Relaxation of a shock in a biased exclusion process with up to 2 particles a site

A particle hops from a site with a to a neighbour with b at rate u(a)v(b) times 16/17 to the right and 1/17 to the left, where u(1…2) = 2, 1 and v(0…1) = 3, 4. Detailed balance makes minus the generator similar to a symmetric H = Σhᵢ on the infinite chain. Bound Δ, the infimum of its positive spectrum over finite changes to the empty chain, the full chain and the kink that is empty on the left and full on the right.

All bounds are rounded outwards (lower ones down, upper ones up). The percentage width comes from the printed bounds, as does the percentage after “more than”, which is rounded up.

By occupations, minus the generator has these nonzero blocks on one bond:
01 10: [[6,−6], [−96,96]]/17, eigenvalues 0, 6
02 11 20: [[3,−3,0], [−128,136,−8], [0,−48,48]]/17, characteristic polynomial x(289x² − 3179x + 6312), eigenvalues 0, 2.60, 8.40
12 21: [[4,−4], [−64,64]]/17, eigenvalues 0, 4
The largest eigenvalue of any block is at most 42/5. The slowest blocks on two bonds are
001 010 100: [[6,−6,0], [−96,102,−6], [0,−96,96]]/17, eigenvalues 0, 78/17, 126/17
002 011 020 101 110 200: [[3,−3,0,0,0,0], [−128,142,−8,−6,0,0], [0,−48,51,0,−3,0], [0,−96,0,102,−6,0], [0,0,−128,−96,232,−8], [0,0,0,0,−48,48]]/17, eigenvalues 0, 2.51, 2.80, 5.33, 9.21, …
012 021 102 111 120 201 210: [[10,−4,−6,0,0,0,0], [−64,67,0,−3,0,0,0], [−96,0,99,−3,0,0,0], [0,−128,−128,272,−8,−8,0], [0,0,0,−48,52,0,−4], [0,0,0,−48,0,54,−6], [0,0,0,0,−64,−96,160]]/17, eigenvalues 0, 2.51, 3.10, 4.06, 6.07, …
022 112 121 202 211 220: [[3,−3,0,0,0,0], [−128,140,−4,−8,0,0], [0,−64,68,0,−4,0], [0,−48,0,51,−3,0], [0,0,−64,−128,200,−8], [0,0,0,0,−48,48]]/17, eigenvalues 0, 2.45, 2.79, 3.82, 8.76, …
122 212 221: [[4,−4,0], [−64,68,−4], [0,−64,64]]/17, eigenvalues 0, 52/17, 84/17

Upper bounds. A lone particle or hole has the band w(1 − (8/17)cos k), with w = 6 or 4, so Δ ≤ 36/17. A kink's sector has exactly one zero mode, so by min–max the second level of any truncation is at least Δ. The configurations …0022…, …001122…, …0010122…, …002022…, …0012122… give [[3,−3,0,0,0], [−128,146,−6,−8,−4], [0,−96,112,0,0], [0,−48,0,54,0], [0,−64,0,0,78]]/17, whose lowest level is about 0.00324 and whose second is at most 2.92. A droplet, a few particles in the empty chain or holes in the full one, has no zero mode, so its first level counts. It is taken up to translation, at k = 0. Keeping more and more configurations:
sector of | configurations kept | Δ ≤ | seconds, including any abandoned larger truncations
…0022… | 5, 19, 147 | 2.92, 2.44, 2.24 | 0.7
…00122… | 6, 22, 164 | 3.32, 2.52, 2.25 | 0.7
…00200… | 3, 5, 9, 15, 31 | 2.51, 2.50, 2.50, 2.50, 2.50 | 0.04
…002100… | 8, 19, 53, 134, 526 | 2.80, 2.78, 2.78, 2.78, 2.78 | 1
…22022… | 3, 5, 9, 15, 31 | 2.41, 2.41, 2.41, 2.41, 2.41 | 0.04
…220122… | 8, 19, 53, 134, 526 | 2.70, 2.70, 2.70, 2.70, 2.70 | 1

Lower bounds. Let εₘ be the least nonzero level of m consecutive terms with open ends. Terms more than 1 apart commute, so their products are ≥ 0, and ‖h‖ ≤ 42/5. Squaring the block and adding its translates, as Knabe did, then gives Δ ≥ (mεₘ − 42/5)/(m − 1). Gosset and Mozgunov's weights j(m + 1 − j) on the terms give (28/27)(ε₆ − 9/10) at m = 6. More flexibly, a semidefinite program makes Σᵢⱼhᵢhⱼ/(m − |i − j|) − γΣhᵢ/m + Y⊗1 − 1⊗Y ≥ 0 on the block, where Y acts on the excited states of m − 1 terms, within each class of strings that they connect. Over all translates Y cancels and only distant products are missing, so H² ≥ γH and Δ ≥ γ.
m | largest matrix | εₘ ≥ | particles in it | Knabe | Gosset–Mozgunov | unknowns in Y | γ | seconds
2 | 7 | 2.454 | 4 | none | none | 5 | 2.11764 | 0.03
3 | 19 | 2.391 | 6 | none | none | – | not run | <0.01
4 | 51 | 2.352 | 8 | 0.336 | 4/5 | – | not run | 0.02
5 | 141 | 2.316 | 10 | 0.795 | 1.22 | – | not run | 0.06
6 | 393 | 2.281 | 12 | 1.0572 | 1.43 | – | not run | 0.6

What mattered at m = 2. Each version of that inequality is limited by a worst block state (uncertified), whose products at distance 0, 1, … add up to about the best γ, in units of its energy.
version | % of its energy in the leading parts of h, by particles n on the bond | products by distance | γ
Y = 0 | n = 2: 81, n = 3: 19 | 3.045, −0.949 | 2.095
full | n = 3: 100 | 4.000, −1.882 | 2.11764

So 2.11764 ≤ Δ ≤ 36/17, a width of under 0.001% of the upper bound. No kink or droplet has a positive level more than 0.00034% below the lower of the lone particle's and hole's bands.